Li²⁺ in a spherical cavity with a harmonic potential and a Robin wall: local-energy bounds

In atomic units, H = −½∇² − 3/r + 0.125r² acts in the 3D continuum region r < 1.5, with ∂ψ/∂r = −0.25ψ at r = 1.5. Bound E, the lowest level with ℓ = 3, from both sides. Levels are counted within that sector.

Bounds are rounded outwards (lower ones down, upper ones up). Gaps come from the printed numbers.

Put r = 1.5x and write the radial function as r³ f(x). On 0 < x < 1,
  Hf = [−64x f″ − 512f′ − (576 − 81x³)f]/(288x).
The boundary condition is f′(1) = −(27/8)f(1). If f > 0 inside, E lies between the extremes of the local energy e = Hf/f (Barta). For e to stay finite, f needs f′(0) = −(9/8)f(0) (the cusp).

For f = a₀ + a₁x + a₂x² that means 9a₀ + 8a₁ = 0 and 27a₀ + 35a₁ + 43a₂ = 0, so f = 344 − 387x + 99x². Then e = (12096 − 6336x + 3096x² − 3483x³ + 891x⁴)/(11008 − 12384x + 3168x²), which is least at x = 0 and greatest at x = 1, so 189/172 ≤ E ≤ 783/224.

Degree 3 allows:
  f = 56 − 63x + 9x² + 6x³,
  f′ = −63 + 18x + 18x²,
  f″ = 18 + 36x,
  288x·Hf = 25920x − 16704x² + 1080x³ − 5103x⁴ + 729x⁵ + 486x⁶,
  e = (2880 − 1856x + 120x² − 567x³ + 81x⁴ + 54x⁵)/(1792 − 2016x + 288x² + 192x³).
Expand both polynomials in x^j(1 − x)^(5 − j):
j | numerator | denominator | ratio
0 | 2880 | 1792 | 1.61
1 | 12544 | 6944 | 1.81
2 | 21496 | 10144 | 2.12
3 | 17457 | 6880 | 2.54
4 | 6283 | 2144 | 2.93
5 | 712 | 256 | 2.78
The denominators are positive, so f has no other zero and e is a weighted mean of the ratios. Rows 0 and 4, rounded outwards, prove 1.60 ≤ E ≤ 2.94.

Degree 4 does better:
  f = 376 − 423x − 42x² + 203x³ − 66x⁴,
  f′ = −423 − 84x + 609x² − 264x³,
  f″ = −84 + 1218x − 792x²,
  288x·Hf = 292032x − 365568x² + 99384x³ + 3753x⁴ − 3402x⁵ + 16443x⁶ − 5346x⁷,
  e = (97344 − 121856x + 33128x² + 1251x³ − 1134x⁴ + 5481x⁵ − 1782x⁶)/(36096 − 40608x − 4032x² + 19488x³ − 6336x⁴).
Expand both polynomials in x^j(1 − x)^(6 − j):
j | numerator | denominator | ratio
0 | 97344 | 36096 | 2.6968
1 | 462208 | 175968 | 2.6267
2 | 884008 | 334368 | 2.6438
3 | 862083 | 319200 | 2.7008
4 | 442987 | 163296 | 2.7128
5 | 114262 | 43200 | 2.6450
6 | 12432 | 4608 | 2.6979
Rows 1 and 4, rounded outwards, prove 2.6266 ≤ E ≤ 2.7128. Subdivision sharpens that to 2.6553 ≤ E ≤ 2.6980, with e least near x = 0.27.

The next level in the sector is Δ ≈ 10.6 higher. Polynomials fitted to flatten e about a numerical solution's energy, checked exactly, give:
degree | lower | upper | gap/Δ | seconds
4 | 2.663 | 2.705 | 0.0040 | 0.009
6 | 2.6818 | 2.6832 | 1.3e-4 | 0.01
8 | 2.682486 | 2.682513 | 2.5e-6 | 0.02
10 | 2.68249891 | 2.68249923 | 3.0e-8 | 0.02

At E ≈ 2.682 the eigenfunction's series begins 1 − 1.13x − 0.108x² + 0.485x³ − 0.0408x⁴, and f/376 begins 1 − 1.13x − 0.112x² + 0.540x³ − 0.176x⁴. The printed f of degree 4 has ⟨r⟩ ≈ 1.255, against 1.255 for the eigenfunction (both uncertified). Its bounds are 0.0040 Δ apart, while its mean energy is only 5.9e-8 Δ above E (from unrounded values).

Local-energy bounds on the same level with ∂ψ/∂r = −σψ at r = 1.5:
σ | lower | upper
0 | 2.318 | 2.319
0.7 | 3.260 | 3.261
7 | 6.375 | 6.376
∞ (ψ = 0) | 7.915 | 7.916